Building the Kantorovich potential of three atoms on 8 sites of a Lieb lattice

A finite lattice model has three atoms, at most one per site. The sites are A (2,0), B (0,1), C (1,1), D (2,1), E (3,1), F (4,1), G (0,2), H (2,2):

      A
  B C D E F
  G   H

The soft-core pair energy 200/(1 + r⁶/64) is rounded to w = 197, 178, 100, 68, 22, 16, 12, 3, 3 at squared distances r² = 1, 2, 4, 5, 8, 9, 10, 16, 17. The mean occupations are ρ = A 0.25, B 0.25, C 0.35, D 0.45, E 0.35, F 0.25, G 0.25, H 0.85. A plan is a mixture of configurations (lists of occupied sites) with these means, and V is the least mean repulsion of any plan. No quantum state with these occupations has less.

The pair energies are
   B   C   D   E   F   G   H
A 68 178 197 178  68  22 100
B    197 100  16   3 197  68
C        197 100  16 178 178
D            197 100  68 197
E                197  12 178
F                      3  68
G                        100

Given any potential u on the sites, call a configuration's repulsion minus its sum of u its net energy. If c is the lowest of the 56 net energies, averaging gives V ≥ c + Σ u_i ρ_i. Start from the Fermi–Amaldi potential, 2/3 of Σ_{j≠i} w_ij ρ_j, rounded: u = A 225, B 163, C 278, D 281, E 250, F 131, G 158, H 198. The lowest are AEG, AFG, with c = 212 − 225 − 250 − 158 = −421, so V ≥ −421 + 648.8 = 227.8.

If every lowest configuration has at most k atoms in a set S, but ρ(S) > k, raising u on S by δ gains δ(ρ(S) − k), until a fuller configuration ties. Each step scans many sets for an S with a large gain. It lists the configurations that are lowest, then one that ties with them soonest and its present net energy. A site written twice counts double, and is raised by 2δ.
1. S = H has ρ = 0.85 but gets none from AEG, AFG. AGH has 1 there, at 222 − 225 − 158 − 198 = −359, so δ = 62. Now u = (225, 163, 278, 281, 250, 131, 158, 260), c = −421, V ≥ 280.5.
2. S = DH has ρ = 1.3 but gets at most 1 from AEG, AFG, AGH. BDH has 2 there, at 365 − 163 − 281 − 260 = −339, so δ = 82. Now u = (225, 163, 278, 363, 250, 131, 158, 342), c = −503, V ≥ 305.1.
3. S = ACDEH has ρ = 2.25 but gets 2 from AGH, BDH. ADH has 3 there, at 494 − 225 − 363 − 342 = −436, so δ = 67. Now u = (292, 163, 345, 430, 317, 131, 158, 409), c = −637, V ≥ 321.85.
4. S = CEF has ρ = 0.95 but gets none from ADH, AGH, BDH. CFH has 2 there, at 262 − 345 − 131 − 409 = −623, so δ = 14/2 = 7. Now u = (292, 163, 352, 430, 324, 138, 158, 409), c = −637, V ≥ 328.5.
5. S = E has ρ = 0.35 but gets none from ADH, AGH, BDH, CFH. DEG has 1 there, at 277 − 430 − 324 − 158 = −635, so δ = 2. Now u = (292, 163, 352, 430, 326, 138, 158, 409), c = −637, V ≥ 329.2.
6. S = EH has ρ = 1.2 but gets 1 from ADH, AGH, BDH, CFH, DEG. BEH has 2 there, at 262 − 163 − 326 − 409 = −636, so δ = 1. Now u = (292, 163, 352, 430, 327, 138, 158, 410), c = −638, V ≥ 329.4.
7. S = CDEGHH has ρ = 3.1 but gets 3 from ADH, AGH, BDH, BEH, CFH, DEG. CEH has 4 there, at 456 − 352 − 327 − 410 = −633, so δ = 5. Now u = (292, 163, 357, 435, 332, 138, 163, 420), c = −653, V ≥ 329.9.

The lowest configurations can now be mixed into ρ, and such a plan attains the bound:
probability | configuration | repulsion | sum of u
0.25 | CFH | 16 + 178 + 68 = 262 | 915
0.15 | ADH | 197 + 100 + 197 = 494 | 1147
0.15 | BDH | 100 + 68 + 197 = 365 | 1018
0.15 | DEG | 197 + 68 + 12 = 277 | 930
0.1 | AGH | 22 + 100 + 100 = 222 | 875
0.1 | BEH | 16 + 68 + 178 = 262 | 915
0.1 | CEH | 100 + 178 + 178 = 456 | 1109
Hence V = 0.25·262 + 0.15·494 + 0.15·365 + 0.15·277 + 0.1·222 + 0.1·262 + 0.1·456 = 329.9, which is 156.99 below the mean field, Σ_{i<j} w_ij ρ_i ρ_j ≈ 486.89. Relative to that 156.99, the gap was 65% initially, 16% after step 2, 0.89% after step 4 and 0.32% after step 6.

Other starting points would have given:
trial potential | u, rounded | lowest | V ≥ | gap
zero | 0, 0, 0, 0, 0, 0, 0, 0 | AFG | 93 | 151%
the Hartree potential Σ_{j≠i} w_ij ρ_j | 338, 244, 417, 422, 376, 196, 238, 297 | DEG | 214.9 | 73%
the potential of ρ less the one unit of charge nearest the site (its own first) | 196, 111, 289, 313, 248, 87, 111, 268 | DEG | 287.85 | 27%